Choosing N-representability conditions beyond P, Q and G: 6 electrons in 6 orbitals of [H₂Al···H···SiH₃]⁺ with H1 1.67 Å from Al and 1.86 Å from Si

The reacting complex [H₂Al···H···SiH₃]⁺, with H1 1.67 Å from Al and 1.86 Å from Si, in a straight line. Bond lengths in Å: Si–H6, Si–H7 1.46. We keep 6 electrons in 6 localized RHF/cc-pVDZ orbitals, and freeze the other 26. Filled in the mean field: 1 = σ(Al–H1–Si), 2 = σ(Si–H6), 3 = σ(Si–H7). Empty: 4 = σ*(H1–Si), 5 = σ*(Si–H7), 6 = σ*(Si–H6).

H = Σ h_pq E_pq + ½ Σ (pq|rs)(E_pq E_rs − δ_qr E_ps), where E_pq = a_p†a_q + b_p†b_q, and a and b annihilate up and down electrons. Our bounds are for this finite model, defined by these rounded integrals, with h_pq = h_qp, (pq|rs) = (qp|rs) = (rs|pq) and all others zero. Repulsion integrals under 10 were replaced by their mean field. All energies are in millihartree.
h11 = −2245, h22 = −2371, h33 = −2371, h44 = −1902, h55 = −1751, h66 = −1750, h12 = −40, h13 = −40, h14 = 67, h15 = −22, h16 = −21, h23 = −74, h24 = 31, h25 = −60, h26 = −71, h34 = 31, h35 = −71, h36 = −60, h45 = 67, h46 = 68, h56 = −81
(11|11) = 549, (11|22) = 226, (11|33) = 226, (11|44) = 355, (11|55) = 242, (11|66) = 242, (22|22) = 592, (22|33) = 278, (22|44) = 320, (22|55) = 293, (22|66) = 500, (33|33) = 592, (33|44) = 320, (33|55) = 500, (33|66) = 293, (44|44) = 379, (44|55) = 319, (44|66) = 320, (55|55) = 470, (55|66) = 301, (66|66) = 470
(14|14) = 71, (24|24) = 23, (25|25) = 16, (26|26) = 117, (34|34) = 23, (35|35) = 117, (36|36) = 16, (45|45) = 24, (46|46) = 24, (56|56) = 19
(11|14) = 92, (11|15) = −21, (11|16) = −21, (11|24) = −27, (11|26) = 33, (11|34) = −27, (11|35) = 33, (11|45) = −36, (11|46) = −36, (22|14) = −40, (22|16) = 27, (22|26) = −79, (22|34) = 12, (22|35) = 41, (22|36) = 35, (22|45) = 17, (22|56) = 21, (33|14) = −40, (33|15) = 27, (33|24) = 12, (33|25) = 35, (33|26) = 42, (33|35) = −79, (33|46) = 17, (33|56) = 21, (44|23) = 10, (44|26) = 42, (44|35) = 42, (55|14) = −37, (55|15) = 21, (55|25) = 23, (55|26) = 40, (55|35) = −71, (55|56) = 13, (66|14) = −37, (66|16) = 21, (66|26) = −71, (66|35) = 40, (66|36) = 24, (66|56) = 13
(12|26) = 11, (13|35) = 11, (14|15) = −15, (14|16) = −15, (23|26) = 10, (23|35) = 10, (24|34) = 10, (24|46) = 19, (25|56) = 12, (34|45) = 19, (36|56) = 12

How cheaply can we bound the energy E of the lowest singlet to within 0.3? The variational 2-RDM (two-electron reduced density matrix) lower bound, or bootstrap, is a semidefinite program. Its unknowns are the one- and two-body moments (expectation values), and it minimizes ⟨H⟩ under conditions that the true state meets. The moments that it finds, the minimizer, need not be those of any state. They can be taken real, and averaged over spin rotations. We start with the sum rules ⟨N⟩ = 6, ⟨E_pq N⟩ = 6⟨E_pq⟩ and ⟨S²⟩ = 0, and with ⟨O†O⟩ ≥ 0 for every O that removes two electrons (the P condition), adds two (Q) or moves one (G). At each step we try further conditions, going on to larger ones, up to a limit, if none gains much. We shortlist them by their results, and from that list keep the cheapest that meets the target, or else the cheapest that gains at least half as much as the best.

For orbital 1, say, α1 = a1†a1, β1 = b1†b1, α1′ = 1 − α1, n1 = E11, m1 = 2 − n1, and s1 and d1 project on single and double occupation. A configuration lists the number of electrons in each orbital. The upper bound comes from a trial state, here the lowest singlet eigenvector, at −9350.533. Its main configurations, with their weights rounded down, are 222000 97.4%, 220020 0.91%, 202002 0.91%, 022200 0.44%, 022110 0.04%, 022101 0.04%. Numbers are computed in floating point unless they are called proved. Proved bounds are rounded outwards. Unproved energies and gains can be off by 1 in their last digit, as we round them so that they add up. Working uses the printed numbers, an expectation value given without working uses the unrounded moments, and a 0 may be a small number rounded.

Step 1. P, Q and G give −9352.798, which leaves a gap of 2.265. We show a few of the moments, rounded, in units of 10⁻⁴. We mostly pick ones that differ a lot from the trial state's, or that a test below depends on.
moment | meaning | trial state | minimizer
m1n5 | holes in σ(Al–H1–Si) times electrons in σ*(Si–H7) | 12 | 129
m1n6 | holes in σ(Al–H1–Si) times electrons in σ*(Si–H6) | 12 | 126
m2m3 | holes in σ(Si–H6) times holes in σ(Si–H7) | 8 | 146
m2n4 | holes in σ(Si–H6) times electrons in σ*(H1–Si) | 19 | 153
m3n4 | holes in σ(Si–H7) times electrons in σ*(H1–Si) | 19 | 156
E53² | a pair from σ(Si–H7) to σ*(Si–H7) | −1915 | −1992
E62² | a pair from σ(Si–H6) to σ*(Si–H6) | −1912 | −1990
Against the trial state, the minimizer changes the terms of H that move no electrons by +3.81. Among the others, it saves most on moving a pair from σ(Si–H6) to σ*(Si–H6) (−0.90), then a pair from σ(Si–H7) to σ*(Si–H7) (−0.90), then two electrons from σ(Si–H6) and σ(Si–H7) to σ*(H1–Si) (−0.57).
With K = n4 + n5 + n6 electrons excited, ⟨K(K − 1)⟩/⟨K⟩ would be 1 for double excitations alone. It is 1.03 in the trial state and 2.30 in the minimizer, whose excitations come in larger bunches.

Erdahl's T1 condition is ⟨O†O + OO†⟩ ≥ 0 for any sum O of products of three annihilators. The three-body terms cancel. T2 is like T1, but for products of a creator followed by two annihilators. The negative eigenvalues of the whole T1 matrix, over spin orbitals, add up to −1129 in those units, with most weight on products of the orbitals 235 (8%), 236 (7%), 146 (7%) and 145 (6%). Those of T2 add up to −5376, led by 5†34 (3%), 6†24 (3%), 2†14 (2%) and 3†14 (2%).

To find the numbered tests, we scan thousands of simple inequalities at the minimizer, and pick a few that it breaks, favouring short ones with a large estimated gain. For contrast, we sometimes add one that it meets.

(1) This tests the amplitude for moving an electron from σ*(H1–Si) to σ*(Si–H6) with the T1 operators u = a1a4a5, v = a1a4a6 and w = a1a5a6, writing (u,v) for ⟨u†v + vu†⟩.
(u,u) = ⟨α1α4α5 + α1′α4′α5′⟩ = ⟨α1′ − α1′α4 − α1′α5 + α4α5⟩ = 70 − 66 − 32 + 32 = 4
(v,v) = ⟨α1α4α6 + α1′α4′α6′⟩ = ⟨α1′ − α1′α4 − α1′α6 + α4α6⟩ = 70 − 66 − 31 + 31 = 4
(w,w) = ⟨α1α5α6 + α1′α5′α6′⟩ = ⟨α1′ − α1′α5 − α1′α6 + α5α6⟩ = 70 − 32 − 31 + 32 = 39
(u,v) = ⟨−a6†a5α1′ + a6†a5α4⟩ = −(−4) + (−4) = 0
(u,w) = ⟨a6†a4α1′ − a6†a4α5⟩ = −9 − 17 = −26
(v,w) = ⟨−a5†a4α1′ + a5†a4α6⟩ = −(−9) + 17 = 26
For O = u − v + w, (O,O) = 4 + 4 + 39 − 2(0) + 2(−26) − 2(26) = −57, which is impossible. The trial state gives 18.7.

Braces limit O to some orbitals. Three sets in braces give the orbitals for each of O's three factors. Doublet or quartet limits O to that spin. We can ask that a few orbitals have a positive reduced density matrix, with only the electron numbers and spins that the other orbitals can complete. Its higher moments are new unknowns, shared with any other condition on those orbitals.
A condition's cost is its number of Lagrange multipliers: one for an equation or inequality, and r(r + 1)/2 for each spin block with r rows, which makes 2034 for P, Q and G. Its least eigenvalue is that of its matrix at the current minimizer, in the moments' units, with a row for each distinct product of operators. Its gain is the rise in the bound when we add it and solve again. A density matrix has a row for each allowed state. Higher moments are chosen to make the least eigenvalue as large as possible, even where kept conditions share them.
To search for good orbitals for a type of condition, we estimate the gains of many choices, solve with up to three of the most promising, and list the best. Other candidates may just take the orbitals of a numbered test. In all we solve with 15 conditions, and list 7.
condition | cost | least eigenvalue | gain
T1 on {1}{4,5}{5,6} | 34 | −19 | 0.170
T1 on {2,3,5} | 37 | −5.5 | 0.035
T2 on {4,5}†{5}{4,5,6} | 65 | −13 | 0.180
density matrix of {2,3,6} | 105 | −2.3 | 0.666
density matrices of {2,3,4} and {4,5,6} | 210 | −2.6 | 0.920
T1 on {1,4,5,6} | 220 | −20 | 0.183
doublet T1 on {3,5}{2,4,5}{4,5,6} | 300 | −26 | 0.718
We keep the density matrix of {2,3,6}, and the gap falls to 1.599.

Step 2.
moment | meaning | trial state | minimizer
m1m3 | holes in σ(Al–H1–Si) times holes in σ(Si–H7) | 3 | 150
m1n5 | holes in σ(Al–H1–Si) times electrons in σ*(Si–H7) | 12 | 161
m1n6 | holes in σ(Al–H1–Si) times electrons in σ*(Si–H6) | 12 | 141
n4n5 | electrons in σ*(H1–Si) times electrons in σ*(Si–H7) | 7 | 160
E62² | a pair from σ(Si–H6) to σ*(Si–H6) | −1912 | −1973
⟨K(K − 1)⟩/⟨K⟩ is 2.14, against 1.03 in the trial state.

The negative eigenvalues of T1 add up to −1107, led by 234 (9%), 156 (9%), 235 (9%) and 146 (8%). Those of T2 add up to −4766, led by 5†34 (4%), 3†15 (3%), 2†14 (3%) and 2†16 (3%).

(2) An orbital that is empty or doubly occupied acts as a spin ½ (Anderson's pseudospin), which adding a pair flips. W = ¼[(n4 − 1)(n5 − 1) + (E45² + E54²)] is a product of the pseudospins of σ*(H1–Si) and σ*(Si–H7). It is ¼ or −¾ if neither is singly occupied, and otherwise 0. So W ≤ ¼(1 − s4).
⟨¼(1 − s4) − W⟩ = ⟨¼ n5 + ½ d4 − ¼ n4n5 − ½ E54²⟩ = ¼(207) + ½(67) − ¼(160) − ½(36) = 27.25, so it holds. The trial state gives 57.

(3) This tests the amplitude for moving an electron from σ*(H1–Si) to σ*(Si–H6) with the T1 operators u = a1a4b5, v = a1b4a6 and w = a1b5a6.
(u,u) = ⟨α1α4β5 + α1′α4′β5′⟩ = ⟨α1′ − α1′α4 − α1′β5 + α4β5⟩ = 67 − 63 − 40 + 41 = 5
(v,v) = ⟨α1β4α6 + α1′β4′α6′⟩ = ⟨α1′ − α1′β4 − α1′α6 + β4α6⟩ = 67 − 61 − 35 + 29 = 0
(w,w) = ⟨α1β5α6 + α1′β5′α6′⟩ = ⟨α1′ − α1′β5 − α1′α6 + β5α6⟩ = 67 − 40 − 35 + 17 = 9
(u,v) = ⟨−a6†b4†b5a4⟩ = −6
(u,w) = ⟨a6†a4α1′ − a6†a4β5⟩ = −10 − 12 = −22
(v,w) = ⟨−b5†b4α1′ + b5†b4α6⟩ = −(−8) + 12 = 20
For O = u − v + w, (O,O) = 5 + 0 + 9 − 2(−6) + 2(−22) − 2(20) = −58, which is impossible. The trial state gives 27. Mixing in 58/85 ≈ 68% of the trial state would repair it, so alone it can close at most that much of the gap.

(4) X = α4 + α6 − α1′ takes integer values, so X(X − 1) ≥ 0.
⟨½X(X − 1)⟩ = ⟨α1′ − α1′α4 − α1′α6 + α4α6⟩ = 67 − 63 − 35 + 26 = −5, which is impossible. The trial state gives 2.5. So alone it can close at most 5/7.5 ≈ 67% of the gap.

We solve with 18 conditions, and list 10.
condition | cost | least eigenvalue | gain
(3) alone | 1 | – | 0.149
(4) alone | 1 | – | 0.017
(3) with any coefficients | 6 | −21 | 0.161
density matrix of {5,6} | 15 | −0.92 | 0.018
T2 on {6}†{3,4}{4,5,6} | 81 | −20 | 0.218
doublet T1 on {1}{5,6}{1,2,4,6} | 91 | −27 | 0.331
density matrix of {1,4,6} | 105 | −1.5 | 0.145
density matrices of {3,4,6} and {4,5,6} | 210 | −2.4 | 0.310
density matrices of {2,3,4} and {4,5,6} | 210 | −2.4 | 0.525
T1 on {2,3,4,5} | 220 | −24 | 0.336
We keep doublet T1 on {1}{5,6}{1,2,4,6}, and the gap falls to 1.268.

Step 3. The unit is now 10⁻⁵.
moment | meaning | trial state | minimizer
m1m3 | holes in σ(Al–H1–Si) times holes in σ(Si–H7) | 28 | 924
m1n5 | holes in σ(Al–H1–Si) times electrons in σ*(Si–H7) | 118 | 1074
m3n5 | holes in σ(Si–H7) times electrons in σ*(Si–H7) | 3750 | 4004
n4n5 | electrons in σ*(H1–Si) times electrons in σ*(Si–H7) | 72 | 1109
E53² | a pair from σ(Si–H7) to σ*(Si–H7) | −19154 | −19587
⟨K(K − 1)⟩/⟨K⟩ is 1.74, against 1.03 in the trial state.

The negative eigenvalues of T1 add up to −6140, led by 246 (11%), 135 (11%), 345 (8%) and 126 (7%). Those of T2 add up to −27854, led by 1†26 (3%), 4†35 (3%), 1†35 (3%) and 4†14 (2%).

(5) X = α1′ + α3′ − α5 takes integer values, so X(X − 1) ≥ 0.
⟨½X(X − 1)⟩ = ⟨α5 + α1′α3′ − α1′α5 − α3′α5⟩ = 1026 + 229 − 271 − 1001 = −17, which is impossible. The trial state gives 11.3.

(6) This tests the amplitude for moving an electron from σ(Si–H6) to σ(Si–H7) with the T1 operators u = a1a3a5, v = a1a2a5 and w = a1a3a6.
(u,u) = ⟨α1α3α5 + α1′α3′α5′⟩ = ⟨α5 + α1′α3′ − α1′α5 − α3′α5⟩ = 1026 + 229 − 271 − 1001 = −17, which is already impossible
(v,v) = ⟨α1α2α5 + α1′α2′α5′⟩ = ⟨α5 + α1′α2′ − α1′α5 − α2′α5⟩ = 1026 + 193 − 271 − 94 = 854
(w,w) = ⟨α1α3α6 + α1′α3′α6′⟩ = ⟨α6 + α1′α3′ − α1′α6 − α3′α6⟩ = 1039 + 229 − 200 − 94 = 974
(u,v) = ⟨−a3†a2α1′ + a3†a2α5⟩ = −(−108) + 62 = 170
(u,w) = ⟨a6†a5 − a6†a5α1′ − a6†a5α3′⟩ = 86 − (−110) − 26 = 170
(v,w) = ⟨a3†a6†a5a2⟩ = 33
For O = 8u − v − w, (O,O) = 64(−17) + 854 + 974 − 16(170) − 16(170) + 2(33) = −4634, which is impossible. The trial state gives 1171. So alone it can close at most 4634/5805 ≈ 80% of the gap.

We solve with 16 conditions, and list 8.
condition | cost | least eigenvalue | gain
(6) alone | 1 | – | 0.057
(6) with any coefficients | 6 | −75 | 0.061
density matrix of {1,3,5} | 105 | −17 | 0.142
density matrix of {2,3,4} | 105 | −16 | 0.304
density matrices of {2,3,4} and {4,5,6} | 210 | −16 | 0.359
T2 on {2,3,4}†{3}{2,4,5} | 216 | −84 | 0.172
T1 on {2,3,4,5} | 220 | −98 | 0.166
doublet T1 on {2,5}{3,4}{2,3,4,5,6} | 300 | −118 | 0.205
We keep the density matrix of {2,3,4}, and the gap falls to 0.964.

Step 4. The unit is now 10⁻⁴.
moment | meaning | trial state | minimizer
m1n5 | holes in σ(Al–H1–Si) times electrons in σ*(Si–H7) | 12 | 104
m3n5 | holes in σ(Si–H7) times electrons in σ*(Si–H7) | 375 | 396
n4n5 | electrons in σ*(H1–Si) times electrons in σ*(Si–H7) | 7 | 101
E41² | a pair from σ(Al–H1–Si) to σ*(H1–Si) | −1341 | −1386
E62² | a pair from σ(Si–H6) to σ*(Si–H6) | −1912 | −1941
Against the trial state, the minimizer changes the terms of H that move no electrons by +1.96. Among the others, it saves most on moving a pair from σ(Si–H6) to σ*(Si–H6) (−0.33), then a pair from σ(Al–H1–Si) to σ*(H1–Si) (−0.32), then a pair from σ(Si–H6) to σ*(H1–Si) (−0.30).
⟨K(K − 1)⟩/⟨K⟩ is 1.71, against 1.03 in the trial state.

The negative eigenvalues of T1 add up to −524, led by 246 (11%), 135 (11%), 156 (6%) and 126 (5%). Those of T2 add up to −2285, led by 1†26 (4%), 4†35 (3%), 4†14 (3%) and 1†35 (2%).

(7) This tests the amplitude for moving an electron from σ(Al–H1–Si) to σ*(Si–H7) with the T1 operators u = b1a3a5, v = a3a5b5 and w = a3a4b4.
(u,u) = ⟨β1α3α5 + β1′α3′α5′⟩ = ⟨α5 + β1′α3′ − β1′α5 − α3′α5⟩ = 102 + 22 − 26 − 99 = −1, which is already impossible
(v,v) = ⟨α3α5β5 + α3′α5′β5′⟩ = ⟨α3′ − α3′α5 − α3′β5 + α5β5⟩ = 104 − 99 − 99 + 99 = 5
(w,w) = ⟨α3α4β4 + α3′α4′β4′⟩ = ⟨α3′ − α3′α4 − α3′β4 + α4β4⟩ = 104 − 26 − 26 + 62 = 114
(u,v) = ⟨−b5†b1α3′ + b5†b1α5⟩ = −5 + (−1) = −6
(u,w) = ⟨a4†b4†b1a5⟩ = −2
(v,w) = ⟨a5†b5†b4a4⟩ = 20
For O = 11u + 8v − w, (O,O) = 121(−1) + 64(5) + 114 + 176(−6) − 22(−2) − 16(20) = −1019, which is impossible. The trial state gives 469.

We solve with 26 conditions, and list 12.
condition | cost | least eigenvalue | gain
(7) with any coefficients | 6 | −5.2 | 0.029
density matrix of {5,6} | 15 | −0.35 | 0.002
T1 on {1,3,5} | 37 | −5.6 | 0.029
T1 on {3}{4,5}{1,4,5} | 42 | −7.0 | 0.050
density matrices of {2,3,4} and {4,5,6} | 210 | −0.86 | 0.055
T1 on {1,3,4,5} | 220 | −9.9 | 0.133
density matrices of all pairs | 225 | −0.35 | 0.002
T2 on {4,5,6}†{3,5}{5,6} | 276 | −6.2 | 0.048
doublet T1 on {3}{1,4,5,6}{1,2,4,5,6} | 300 | −13 | 0.188
density matrices of {1,2,6}, {1,3,5} and {2,3,5} | 315 | −1.7 | 0.438
doublet T1 on {2,3}{2,5,6}{1,2,4,5,6} | 703 | −12 | 0.274
T2 on {5,6}†{2,3,4}{4,5,6} | 731 | −9.2 | 0.143
The last addition has cut the gain of the density matrices of {2,3,4} and {4,5,6} from 0.359 to 0.055. We keep the density matrices of {1,2,6}, {1,3,5} and {2,3,5}, and the gap falls to 0.526.

Step 5. The unit is now 10⁻⁵.
moment | meaning | trial state | minimizer
m1m2 | holes in σ(Al–H1–Si) times holes in σ(Si–H6) | 28 | 174
m1m3 | holes in σ(Al–H1–Si) times holes in σ(Si–H7) | 28 | 168
m2n6 | holes in σ(Si–H6) times electrons in σ*(Si–H6) | 3734 | 3874
m3n6 | holes in σ(Si–H7) times electrons in σ*(Si–H6) | 85 | 208
E53² | a pair from σ(Si–H7) to σ*(Si–H7) | −19154 | −19348

The negative eigenvalues of T1 add up to −1675, led by 236 (9%), 235 (9%), 146 (8%) and 145 (8%). Those of T2 add up to −6738, led by 6†35 (4%), 5†26 (4%), 3†14 (3%) and 2†14 (3%).

(8) This tests the amplitude for moving an electron from σ*(H1–Si) to σ*(Si–H6) with the T1 operators u = a2a3b6, v = a2a3b4 and w = a3a4b6.
(u,u) = ⟨α2α3β6 + α2′α3′β6′⟩ = ⟨β6 + α2′α3′ − α2′β6 − α3′β6⟩ = 1007 + 46 − 969 − 52 = 32
(v,v) = ⟨α2α3β4 + α2′α3′β4′⟩ = ⟨β4 + α2′α3′ − α2′β4 − α3′β4⟩ = 650 + 46 − 90 − 88 = 518
(w,w) = ⟨α3α4β6 + α3′α4′β6′⟩ = ⟨α3′ − α3′α4 − α3′β6 + α4β6⟩ = 1036 − 93 − 52 + 71 = 962
(u,v) = ⟨b6†b4 − b6†b4α2′ − b6†b4α3′⟩ = −200 − (−77) − 19 = −142
(u,w) = ⟨a4†a2α3′ − a4†a2β6⟩ = 64 − (−2) = 66
(v,w) = ⟨−a4†b6†b4a2⟩ = 8
For O = 12u + 3v − w, (O,O) = 144(32) + 9(518) + 962 + 72(−142) − 24(66) − 6(8) = −1624, which is impossible. The trial state gives 1359. So alone it can close at most 1624/2983 ≈ 54% of the gap.

We solve with 24 conditions, and list 11.
condition | cost | least eigenvalue | gain
(8) alone | 1 | – | 0.006
T1 on {3}{2,4}{4,6} | 34 | −12 | 0.008
density matrix of {3,4,6} | 105 | −2.3 | 0.027
T2 on {6}†{2,3,4}{4,5,6} | 189 | −18 | 0.014
T1 on {2,3,4,6} | 220 | −32 | 0.048
density matrices of {2,4,5}, {3,4,6} and {4,5,6} | 315 | −5.6 | 0.058
doublet T1 on {2,3}{2,5,6}{1,2,4,5,6} | 703 | −57 | 0.047
doublet T1 on {1,4}{1,3,6}{2,4,5,6} | 703 | −53 | 0.056
density matrix of {2,4,5,6} | 860 | −2.1 | 0.188
T1 on {2,3,4,5,6} | 875 | −54 | 0.175
quartet T2 on {3,4,5,6}†{1,3,4,5,6}{2,3,4,5,6} | 1830 | −61 | 0.170
We keep the density matrix of {2,4,5,6}, and the gap falls to 0.338.

Step 6. The unit is now 10⁻⁴.
moment | meaning | trial state | minimizer
m1m3 | holes in σ(Al–H1–Si) times holes in σ(Si–H7) | 3 | 17
m3n4 | holes in σ(Si–H7) times electrons in σ*(H1–Si) | 19 | 34
n4n5 | electrons in σ*(H1–Si) times electrons in σ*(Si–H7) | 7 | 21
E53² | a pair from σ(Si–H7) to σ*(Si–H7) | −1915 | −1929
E62² | a pair from σ(Si–H6) to σ*(Si–H6) | −1912 | −1925

The negative eigenvalues of T1 add up to −97, led by 345 (11%), 126 (10%), 235 (8%) and 146 (7%). Those of T2 add up to −369, led by 3†14 (6%), 1†35 (5%), 6†35 (4%) and 4†35 (4%).

We solve with 12 conditions, and list 7.
condition | cost | least eigenvalue | gain
density matrices of all pairs | 225 | 0.19 | 0.000
T2 on {1,2,5,6}†{3}{4,5,6} | 378 | −1.3 | 0.006
density matrix of {2,3,4,5} | 860 | −0.09 | 0.155
T1 on {1,2,3,4,5} | 875 | −4.5 | 0.076
T1 on {2,3,4,5,6} | 875 | −2.9 | 0.073
density matrices of {1,3,4,5} and {2,3,4,5} | 1720 | −0.12 | 0.188
doublet T1 on {2,3,4}{1,3,5,6}{1,2,4,5,6} | 1830 | −5.4 | 0.116
We keep the density matrix of {2,3,4,5}, and the gap falls to 0.183.

T2′ extends T2 by letting each of its two squares add its own single annihilators, on any of the same orbitals, to O.
These six additions cost 2336, and meet the target. Leaving out each addition in turn would lose 0.039, 0.000, 0.000, 0.028, 0.145 and 0.155. So the density matrices of {1,2,6}, {1,3,5} and {2,3,5}, the costliest that the target can spare, could now be dropped, which would save 315 and leave a gap of 0.211. For comparison, P, Q and G would leave 0.336 with all of T1 at a cost of 2695, or 0.010 with all of T2′ at a cost of 30201.

For the conditions that we kept, the Lagrange multipliers write H as a constant plus terms with nonnegative expectation values (a sum-of-squares certificate, too long to print). Rounding them and the trial state, checking in exact arithmetic and rounding the result outwards proves −9350.717 ≤ E ≤ −9350.533.
Evaluating the certificate in the trial state shows where the remaining gap is, rounded so as to add up: 0.016 in P, 0.028 in Q, 0.055 in G, 0.012 in the density matrix of {2,3,6}, 0.019 in the density matrices of {1,2,6}, {1,3,5} and {2,3,5}, 0.018 in the density matrix of {2,4,5,6} and 0.035 in the density matrix of {2,3,4,5}. The other conditions have under 0.001 each.